Contact forces on a line: energy bounds for AAB, ABB and AABB with masses 1 : 3

Particles on a continuous line, at zero total momentum, have H = Σpᵢ²/2mᵢ − Σgᵢⱼ δ(xᵢ − xⱼ), with ħ = 1, masses m_A = 1 and m_B = 3, and couplings g_AA = 3, g_AB = 3 and g_BB = 1. Like particles are bosons. Bound the bottom E of the spectrum of AAB, ABB and AABB, and test its stability.

Bounds given as decimals are rounded outwards (lower ones down, upper ones up), and decimal values of ε down. Percentages come from the printed numbers.

Pairs. If the kinetic energy is shared out as Σaᵢⱼpᵢⱼ², with pᵢⱼ conjugate to xᵢ − xⱼ, each attractive pair contributes at least −g²/4a. With μ the reduced mass, the naive a = 1/[2μ(N − 1)], for N particles, drops the pairs' overall motion, and Hall and Post's a = (mᵢ + mⱼ)/(2μΣm) does not. Their optimized version also mixes spectators' momenta into each pᵢⱼ (particles are numbered alphabetically). Percentages are gaps to the best upper bound, relative to its size.
For AAB, the attractive pairs AA and AB get a = (1/2, 1/3) and E ≥ −9/2 + 2 × (−27/4) = −18 (50%), or a = (2/5, 8/15) and E ≥ −45/8 + 2 × (−135/32) = −225/16 (17%). With p₁₂ = (p₁ − p₂)/2 and p₁₃ = (p₁ − p₃)/2 − (2/11)p₂, the shares can be a = (0.5541, 0.4795), rounded down, and E ≥ −13.45 (12%).
For ABB, the attractive pairs AB and BB get a = (1/3, 1/6) and E ≥ 2 × (−27/4) − 3/2 = −15 (52%), or a = (8/21, 2/7) and E ≥ 2 × (−189/32) − 7/8 = −203/16 (29%). With p₁₂ = (p₁ − p₂)/2 − (1/16)p₃ and p₂₃ = (p₂ − p₃)/2, the shares can be a = (0.47786, 0.15040), rounded down, and E ≥ −11.080 (12%).
For AABB, the attractive pairs AA, AB and BB get a = (1/3, 2/9, 1/9) and E ≥ −27/4 + 4 × (−81/8) − 9/4 = −99/2 (81%), or a = (1/4, 1/3, 1/4) and E ≥ −9 + 4 × (−27/4) − 1 = −37 (35%). With p₁₂ = (p₁ − p₂)/2, p₁₃ = (p₁ − p₃)/2 − (1/7)p₂ − (3/28)p₄ and p₃₄ = (p₃ − p₄)/2, the shares can be a = (0.4074, 0.3584, 0.1120), rounded down, and E ≥ −32.87 (20%).

Orderings. Cut space into the orderings of the particles, and split each contact's g into shares y and y′ for the two orderings that meet there. In one ordering, give the particles numbers u that step up by y from left to right. Completing the squares |∂ᵢΨ + 2mᵢuᵢΨ|², with Σmu shifted to 0, absorbs those shares and leaves the energy ε = −2[Σmu² − (Σmu)²/Σm], so E ≥ min ε. One choice is y = g/2. Another is Barta's, 2mᵢuᵢ = −∂ᵢ ln ψ for ψ = exp(−Σκᵢⱼ|xᵢ − xⱼ|) with κ = μg, and then ε is ψ's local energy. Mirror images are counted together.
For AAB, κ = 3/2 (AA) and 9/4 (AB).
ordering | ε for y = g/2 | 2mu from ψ | its ε
AAB | −72/5 | −15/4, −3/4, 9/2 | −171/16
ABA | −9 | −15/4, 0, 15/4 | −225/16
Halving is limited by AAB, where u = (0, 3/2, 3) and E ≥ −2[117/4 − (21/2)²/5] = −72/5 (20%). Barta's choice is limited by ABA, and gives E ≥ −225/16 (17%).
For ABB, κ = 9/4 (AB) and 3/2 (BB).
ordering | ε for y = g/2 | 2mu from ψ | its ε
ABB | −6 | −9/2, 3/4, 15/4 | −201/16
BAB | −27 | −15/4, 0, 15/4 | −75/16
Halving is limited by BAB, where u = (0, 3/2, 3) and E ≥ −2[117/4 − (21/2)²/7] = −27 (174%). Barta's choice is limited by ABB, and gives E ≥ −201/16 (27%).
For AABB, κ = 3/2 (AA), 9/4 (AB) and 3/2 (BB).
ordering | ε for y = g/2 | 2mu from ψ | its ε
AABB | −87/4 | −6, −3, 3, 6 | −30
ABAB | −171/4 | −6, −3/2, 3/2, 6 | −51/2
ABBA | −13 | −6, −3/2, 3/2, 6 | −147/4
BAAB | −63 | −6, −3/2, 3/2, 6 | −57/4
Halving is limited by BAAB, where u = (0, 3/2, 3, 9/2) and E ≥ −2[72 − 18²/8] = −63 (130%). Barta's choice is limited by ABBA, and gives E ≥ −147/4 (34%).

Best shares. Maximizing min ε, with y + y′ ≥ g at each contact, is a convex problem, whose solution is rounded here. The last column compares its multipliers with the orderings' probabilities in the best one-term trial state, each rounded so that they add up to 1. For AAB:
ordering | y | ε | probability
AAB | 1.5, 1.267 | −12.014 | 0.589 / 0.612
ABA | 1.733, 1.733 | −12.014 | 0.411 / 0.388
So E ≥ −12.014 (0.27%, 0.05 s).
For ABB:
ordering | y | ε | probability
ABB | 2.08, 0.5 | −10.057 | 0.733 / 0.667
BAB | 0.92, 0.92 | −10.157 | 0.267 / 0.333
So E ≥ −10.157, and with six decimals in y, E ≥ −10.084 (2.3%, 0.01 s).
For AABB:
ordering | y | ε | probability
AABB | 1.5, 1.87, 0.5 | −27.72 | 0.332 / 0.313
ABAB | 2.29, 1.13, 0.65 | −27.69 | 0.326 / 0.340
ABBA | 2.35, 0.5, 2.35 | −27.79 | 0.237 / 0.209
BAAB | 0.71, 1.5, 0.71 | −27.83 | 0.105 / 0.138
So E ≥ −27.83, and with six decimals in y, E ≥ −27.74 (1.2%, 0.02 s).

Upper bounds. The state exp(−Σ c × gap between neighbours) is continuous if each rate c depends only on the two groups that the gap separates, and an ordering then has weight Π1/c, as does its mirror image.
For AAB, ψ has c = 15/4 (A|AB) and 9/2 (B|AA), and the weighted mean of its ε gives E ≤ −765/64. Rates (3.7, 4.7) give −11.973, and a sum of six such terms gives −11.982 (0.1 s).
For ABB, ψ has c = 9/2 (A|BB) and 15/4 (B|AB), and the weighted mean of its ε gives E ≤ −615/64. Rates (4.2, 4.2) give −9.800, and a sum of six such terms gives −9.860 (0.1 s).
For AABB, ψ has c = 6 (A|ABB), 6 (B|AAB), 9 (AA|BB) and 15/2 (AB|AB), and the weighted mean of its ε gives E ≤ −456/17. Rates (5.6, 6.9, 8.8, 8.1) give −27.27, and a sum of six such terms gives −27.42 (2.0 s).

Result. The same method bounds the fragments, whose energies are the break-up thresholds. For AAB, −12.014 ≤ E ≤ −11.982. The thresholds obey E(AB) ≥ −27/8 and E(AA) ≥ −9/4, so AAB is stable by at least 8.6. For ABB, −10.084 ≤ E ≤ −9.860. The thresholds obey E(AB) ≥ −27/8 and E(BB) ≥ −3/4, so ABB is stable by at least 6.4. For AABB, −27.74 ≤ E ≤ −27.42. The thresholds obey E(AAB) ≥ −12.02, E(ABB) ≥ −10.09, E(AB) + E(AB) ≥ −6.75 and E(BB) + E(AA) ≥ −3.00, so AABB is stable by at least 15.